The hyperfine ground state of an organic triplet with 11 nuclei

A spin 1, S₁, has H = Σ A S₁·I (model values, MHz) with 1 × ¹⁴N (I = 1, A = 60), 2 × ¹H (I = 1/2, A = 15), 4 × ¹H (I = 1/2, A = 10), 2 × ¹H (I = 1/2, A = 3), 1 × ¹H (I = 1/2, A = 2) and 1 × ¹H (I = 1/2, A = −12). Bound the lowest energy E₀.

Bounds are rounded outwards (lower ones down, upper ones up), term by term in the sums for δ. Errors come from the printed bounds.

E₀ is at least the sum of the minima of H's parts, and for spins a ≤ b a dot product lies between −a(b+1) and ab. Nucleus by nucleus, E₀ ≥ −60×1×(1 + 1) − 2×15×(1/2)×(1 + 1) − 4×10×(1/2)×(1 + 1) − 2×3×(1/2)×(1 + 1) − 2×(1/2)×(1 + 1) − 12×1×(1/2) = −204.

Call the groups' total spins S₂ to S₇. A star of bonds has no sign problem, so by Perron–Frobenius the ground state has each at its largest size, K = 1 for S₂, 2×1/2 = 1 for S₃, 4×1/2 = 2 for S₄, 2×1/2 = 1 for S₅, 1/2 for S₆ and 1/2 for S₇. Lieb–Mattis gives its total spin, S = |1 + 1 + 2 + 1 + 1/2 − 1/2 − 1| = 4. The collinear state gives E₀ ≤ −1×(60×1 + 15×1 + 10×2 + 3×1 + 2×1/2 + 12×1/2) = −105, and group by group E₀ ≥ −60×1×(1 + 1) − 15×1×(1 + 1) − 10×1×(2 + 1) − 3×1×(1 + 1) − 2×(1/2)×(1 + 1) − 12×1×(1/2) = −194.

Slice the couplings into nested layers, each with one coupling to a sum of spins S(…):
  45 S₁·S₂ ≥ −45×1×(1 + 1) = −90
  5 S₁·S(2,3) ≥ −5×1×(2 + 1) = −15
  7 S₁·S(2,3,4) ≥ −7×1×(4 + 1) = −35
  S₁·S(2,3,4,5) ≥ −1×1×(5 + 1) = −6
  2 S₁·S(2…6) ≥ −2×1×(11/2 + 1) = −13
  −12 S₁·S₇ ≥ −12×1×(1/2) = −6
So E₀ ≥ −165.

The negative couplings give at least −6, and the positive ones can be treated better. Split S₁ into 2 spins 1/2, and minimize each alone. For spin 1/2 and A > 0 the ground state has every group up and the central spin down, mixed with single flip-flops. Its energy is −ΣAK/2 − δ, where the secular equation reads δ = Σ A²K/(2ΣAK + 2δ − A). Here 2ΣAK = 198 and A²K = 60²×1 = 3600, 15²×1 = 225, 10²×2 = 200, 3²×1 = 9, 2²×1/2 = 2. The right side falls with δ, so upper and lower bounds alternate, starting from half the largest A:
  δ ≤ 30 gives δ ≥ 3600/198 + 225/243 + 200/248 + 9/255 + 2/256 ≥ 18.18 + 0.92 + 0.8 + 0.03 + 0.007 = 19.937
  δ ≥ 19.937 gives δ ≤ 3600/177.874 + 225/222.874 + 200/227.874 + 9/234.874 + 2/235.874 ≤ 20.24 + 1.01 + 0.88 + 0.04 + 0.009 = 22.179
  δ ≤ 22.179 gives δ ≥ 3600/182.358 + 225/227.358 + 200/232.358 + 9/239.358 + 2/240.358 ≥ 19.741 + 0.989 + 0.86 + 0.037 + 0.008 = 21.635
  δ ≥ 21.635 gives δ ≤ 3600/181.27 + 225/226.27 + 200/231.27 + 9/238.27 + 2/239.27 ≤ 19.86 + 0.995 + 0.865 + 0.038 + 0.009 = 21.767
So E₀ ≥ −6 − 2×(198/4 + 21.767) = −148.534.

From above, couple spins of sizes a and b to c (a ⊗ b → c), step by step. In a coupled state Sᵢ acts as gᵢS(X) (projection theorem), with g = 1 at first. Joining X to Y adds the energy G times the product S(X)·S(Y), where G = Σ A gᵢgⱼ over the bonds between them:
  Align S(1,7) to 3/2: g = 1/3 for spin 1/2 and 2/3 for spin 1, inner bonds −12×0.5 = −6.
  Align S(3,4) to 3: g = 1/3 for spin 1 and 2/3 for spin 2.
  Align S(5,6) to 3/2: g = 1/3 for spin 1/2 and 2/3 for spin 1.
  S(1,7) with S₂, 3/2 ⊗ 1 → 1/2: product (0.75 − 3.75 − 2)/2 = −2.5, G = 60×(2/3) = 40, energy −100; g scales by (3.75 − 2.5)/0.75 = 5/3 and −2/3.
  S(1,2,7) with S(3,4), 1/2 ⊗ 3 → 5/2: product (8.75 − 0.75 − 12)/2 = −2, G = 15×(1/3)×(10/9) + 10×(2/3)×(10/9) = 350/27, energy −700/27; g scales by (0.75 − 2)/8.75 = −1/7 and 8/7.
  S(1,2,3,4,7) with S(5,6), 5/2 ⊗ 3/2 → 4: product (20 − 8.75 − 3.75)/2 = 3.75, G = 3×(−10/63)×(2/3) + 2×(−10/63)×(1/3) = −80/189, energy −100/63.
So E₀ ≤ −6 − 100 − 700/27 − 100/63 < −133.51, with S = 4.

Diagonalizing 66 states certifies −143.54 ≤ E₀ ≤ −143.53 MHz. Measured from the upper end, and relative to the 38.53 that it gains below the collinear state, the errors are 157% for nuclei, 131% for groups, 56% for layers, 13% for δ and 26% for the coupled state. At total Sᶻ = 4, ⟨Sᶻ⟩ ≈ −0.587 for S₁, 0.628 for S₂, 0.930 for S₃, 1.919 for S₄, 0.994 for S₅, 0.498 for S₆ and −0.382 for S₇.